Levels of a potential that changes its power in two dimensions, bounded by its classical partition function

In the continuum in two dimensions, H = −∇² + V(r) (ħ = 1, mass ½), with V(r) = 4r²/√(1 + r²). Bound the lowest level E for |m| = 0, 1, 2, 3, 5, 6 and 8, from integrals of the Boltzmann factor e^(−tV). Errors, in brackets, are relative to the kinetic energy.

Bounds are rounded outwards (lower ones down, upper ones up). Errors come from the printed numbers, unless stated otherwise.

Dividing out r^|m| makes each of these levels a ground state in D = 2 + 2|m| dimensions. There the classical partition function is Z = cJ/t^(D/2), with J = ∫r^(D−1) e^(−tV) dr and c = 2^(1−D)/Γ(D/2). Golden–Thompson gives e^(−tE) ≤ Z for every t (Symanzik's bound). One can instead bound the kinetic energy by the density's entropy (log-Sobolev), and then use Gibbs' variational principle. That raises the bound to E ≥ (D ln(e/2) − ln Z)/t, which is exact for an oscillator. For comparison, Hardy's inequality gives E ≥ min[V + 0.25(D − 2)²/r²]. From above, ψ = e^(−tV/2) has the energy ⟨V⟩ + 0.25t²⟨V′²⟩, where V′ = 4r(2 + r²)/(1 + r²)^(3/2). Integrals are enclosed in interval arithmetic, and errors are measured from the middle of a validated node count's interval.

For m = 0, D = 2, c = 1/2 and 3.3297 < E < 3.3298, with a kinetic energy near 1.43.
- Symanzik, at t = 0.9: J ≈ 0.1849 and ln Z ≈ −2.276, so E ≥ 2.52 (57%).
- Log-Sobolev, at t = 0.71: J ≈ 0.25270, so tE is at least about 0.6137 + 1.7262, and E ≥ 3.295 (2.4%). Numerically, Gibbs' step causes 80% of the unrounded error.
- The trial state, at t = 0.71: ⟨V⟩ ≈ 1.903 and ⟨V′²⟩ ≈ 12.211, so E ≤ 3.45 (8.4%).

The log-Sobolev bound in the other sectors:
|m| | c | t | J | ln Z | lower
1 | 1/8 | 0.81 | 0.12785 | −3.7149 | 6.101 (2.5%)
2 | 1/64 | 0.9 | 0.13216 | −5.8665 | 8.564 (2.2%)
3 | 1/768 | 0.99 | 0.19939 | −8.2161 | 10.778 (2.0%)
5 | 1/245760 | 1.13 | 1.2461 | −12.9254 | 14.697 (1.4%)
6 | 1/5898240 | 1.2 | 4.0384 | −15.4706 | 16.472 (1.3%)
8 | 1/5284823040 | 1.3 | 97.172 | −20.1729 | 19.766 (0.97%)

The other two lower bounds, the trial state's upper bound, and the true level with its uncertified kinetic energy:
|m| | Hardy | Symanzik | trial state | E between | ⟨T⟩
1 | 3.56 (104%) | 4.74 (57%) | 6.38 (8.7%) | 6.1631 and 6.1632 | 2.50
2 | 6.46 (65%) | 6.72 (57%) | 8.91 (8.1%) | 8.6394 and 8.6395 | 3.36
3 | 8.94 (47%) | 8.52 (57%) | 11.15 (7.1%) | 10.8585 and 10.8586 | 4.09
5 | 13.16 (30%) | 11.72 (57%) | 15.06 (5.3%) | 14.7739 and 14.7740 | 5.35
6 | 15.03 (26%) | 13.18 (57%) | 16.82 (4.6%) | 16.5466 and 16.5467 | 5.91
8 | 18.45 (20%) | 15.89 (57%) | 20.09 (3.7%) | 19.8338 and 19.8339 | 6.97

Hardy beats Symanzik for |m| = 3, 5, 6 and 8, but never beats log-Sobolev here.